The 6hφ level of ArH¹⁸⁺ at R = 1.2 bohr

An electron in ℝ³ has H = −½Δ − 18/r_A − 1/r_B in atomic units, with A and B fixed 1.2 apart. In ξ = (r_A+r_B)/1.2 and η = (r_B−r_A)/1.2, 6hφ has axial angular momentum m = 3, no node in ξ and 2 nodes in η. We enclose the 6hφ eigenvalue E.

Bounds are rounded outwards (lower ones down, upper ones up). Gaps and percentages come from the printed numbers, unless stated otherwise.

At R = 0 the level is the 6h state of charge 19, at −361/72. 4fφ, 5gφ and 6hφ never cross, so at large R they end at −81/8 (n = 4 on A), −162/25 (n = 5 on A) and −9/2 (n = 6 on A), 6hφ with parabolic numbers n₁ = 0, n₂ = 2. The united-atom series −361/72 − (361/77220)R² estimates −5.021, without proof.

With E = −(25/18)p², 2r_Ar_B(H−E) splits into
X = −∂(ξ²−1)∂ + 9/(ξ²−1) + p²(ξ²−1) − 22.8ξ on ξ > 1 and Y = −∂(1−η²)∂ + 9/(1−η²) + p²(1−η²) − 20.4η on |η| < 1.
Let α be X's lowest eigenvalue, and β Y's third. Both grow with p, and they cancel at the p of 6hφ. So any p and λ with α ≥ λ ≥ −β prove E ≥ −(25/18)p², and the reverse inequalities prove the reverse.

For a lower bound take p = 1.91 and λ = −32.2, and put ν = 22.8/2p = 1140/191 and x = 3.82(ξ−1). Expand in Laguerre functions, f = x^(3/2) e^(−x/2) Σ cₖLₖ⁽³⁾(x), whose squared norms go as the binomials C(k+3,3). X is the diagonal 7.64(k+2) − ν(ν−1) − 22.8, plus D†D with D = x d/dx + x/2 − 949/191, minus 17.19/(x+7.64). D†D is a sum of squares that link neighbouring k. The last term is −9/4 plus more squares, since f²x/(x+7.64) is the minimum of (f−d)² + xd²/7.64 over a second series d with coefficients dₖ. Dropping the squares that reach k ≥ 3 can only lower X + 32.2. It leaves a diagonal tail ≥ 15.6 and this form, exact in the proof and rounded here:
−7.225c₀² + 1.658c₁² + 80.55c₂² + (3.469c₀ + 4c₁)² + 4(2.469c₁ + 5c₂)² + 2.25(c₀ − d₀)² + 9(c₁ − d₁)² + 22.5(c₂ − d₂)² + 1.178(d₀ − d₁)² + 5.890(d₁ − d₂)².
Gaussian elimination, here and below on the exact form, gives the pivots 3.43 (d₀), 5.58 (c₀), 15.6 (d₁), 13.3 (c₁), 25.6 (d₂), 13.7 (c₂). Each negative one counts an eigenvalue under λ, and with no negative pivot, α ≥ −32.2.

On series Σ (2l+1)uₗPₗ⁽³⁾(η) of associated Legendre functions, Y − 32.2 has the form Σ C(l+3,6)[(2l+1)(l²+l−52.6)uₗ² + 20.4(l+4)(uₗ−uₗ₊₁)² + 3.6481(l+4)(l+5)(uₗ−uₗ₊₂)²/(2l+3)]. Dropping the squares that reach l ≥ 9 leaves a tail ≥ 37.4 and this symmetric 6×6 band matrix:
l | diagonal | to l+1 | to l+2 | pivot
3 | −118.7 | −142.8 | −22.70 | −119
4 | −601.5 | −1142 | −167.1 | −430
5 | 52.27 | −5141 | −707.2 | 2951
6 | 13116 | −17136 | −2247 | 5672
7 | 75677 | −47124 | – | 16697
8 | 201739 | – | – | 23873
With 2 negative pivots, β ≥ 32.2 and E ≥ −(25/18)(1.91)² ≥ −5.07.

For an upper bound keep every square, but set the coefficients with k ≥ 3 or l ≥ 9 to zero, which can only raise α and β. At p = 1.89, λ = −32.5 and ν = 380/63, X + 32.5 gives
−7.780c₀² − 0.8809c₁² + 73.40c₂² + (3.532c₀ + 4c₁)² + 4(2.532c₁ + 5c₂)² + 10(1.532c₂)² + 2.25(c₀ − d₀)² + 9(c₁ − d₁)² + 22.5(c₂ − d₂)² + 1.190(d₀ − d₁)² + 5.952(d₁ − d₂)² + 17.86d₂²,
which is about −16 at (d₀, c₀, d₁, c₁, d₂, c₂) = (5, 9, −2, −4, 0, 1), so α < −32.5. Y − 32.5 gives Σ C(l+3,6)[(2l+1)(l²+l−52.9)uₗ² + 20.4(l+4)(uₗ−uₗ₊₁)² + 3.5721(l+4)(l+5)(uₗ−uₗ₊₂)²/(2l+3)]:
l | diagonal | to l+1 | to l+2 | pivot
3 | −121.3 | −142.8 | −22.23 | −121
4 | −623.8 | −1142 | −163.7 | −456
5 | −55.34 | −5141 | −692.4 | 2683
6 | 12738 | −17136 | −2200 | 4423
7 | 80542 | −47124 | – | 4160
8 | 325983 | – | – | −435870
With 3 negative pivots, β < 32.5 and E < −4.96.

Keeping N Laguerre and L Legendre terms, and tuning p, gives these bounds on E. The spreads are the distances between the two bounds on α, and on β, at the true p.
N | L | α spread | β spread | lower | upper | gap/(−E) | time
0 | 0 | – | – | −13.7 | none | – | 5 ms
2 | 4 | 3 | 6 | −6.04 | −4.66 | 28% | 7 ms
3 | 6 | 0.1 | 0.2 | −5.048 | −4.995 | 1.1% | 8 ms
4 | 8 | 0.0005 | 0.0004 | −5.00614 | −5.00599 | 0.0030% | 9 ms
5 | 10 | 1×10⁻⁶ | 2×10⁻⁷ | −5.00603578 | −5.00603556 | 4.4×10⁻⁶% | 9 ms
The first row, with no squares, solves 8p + 11.4/p − 129.96/p² = 15.45. With long cuts but one whole group of squares omitted, the bound is −10.2 without 20.4(1−η) (104% too low), −5.91 without D†D (18% too low), −5.42 without p²(1−η²) (8.3% too low) and −5.17 without the differences of the dₖ (3.3% too low). The estimate −5.021 was 0.30% too low.

Uncertified, the eigenfunctions of X and Y for 6hφ have ⟨ξ⟩ = 3.064, ⟨ξ²⟩ = 10.08, ⟨η⟩ = 0.016 and ⟨η²⟩ = 0.305. So ⟨1/r_A⟩ = (5/3)(3.064 + 0.016)/(10.08 − 0.305) = 0.525, ⟨1/r_B⟩ = (5/3)(3.064 − 0.016)/(10.08 − 0.305) = 0.520. Their unrounded values give ⟨−½Δ⟩ = 4.97 and, by the virial theorem, dE/dR = 0.033.

Changing the number of ξ nodes from 0, cuts that reach a gap of 0.01% before rounding give:
level | ξ, η nodes | p | N | L | E
6hφ | 0, 2 | 1.9 | 4 | 8 | [−5.0062, −5.0059]
7hφ | 1, 2 | 1.6 | 5 | 8 | [−3.6781, −3.6778]
8hφ | 2, 2 | 1.4 | 7 | 8 | [−2.8162, −2.8161]
9hφ | 3, 2 | 1.3 | 12 | 7 | [−2.2256, −2.2253]
10hφ | 4, 2 | 1.1 | 17 | 7 | [−1.8029, −1.8026]
Written as −361/(2(n−δ)²), their midpoints have the quantum defects δ ≈ −0.005, −0.005, −0.006, −0.006 and −0.006.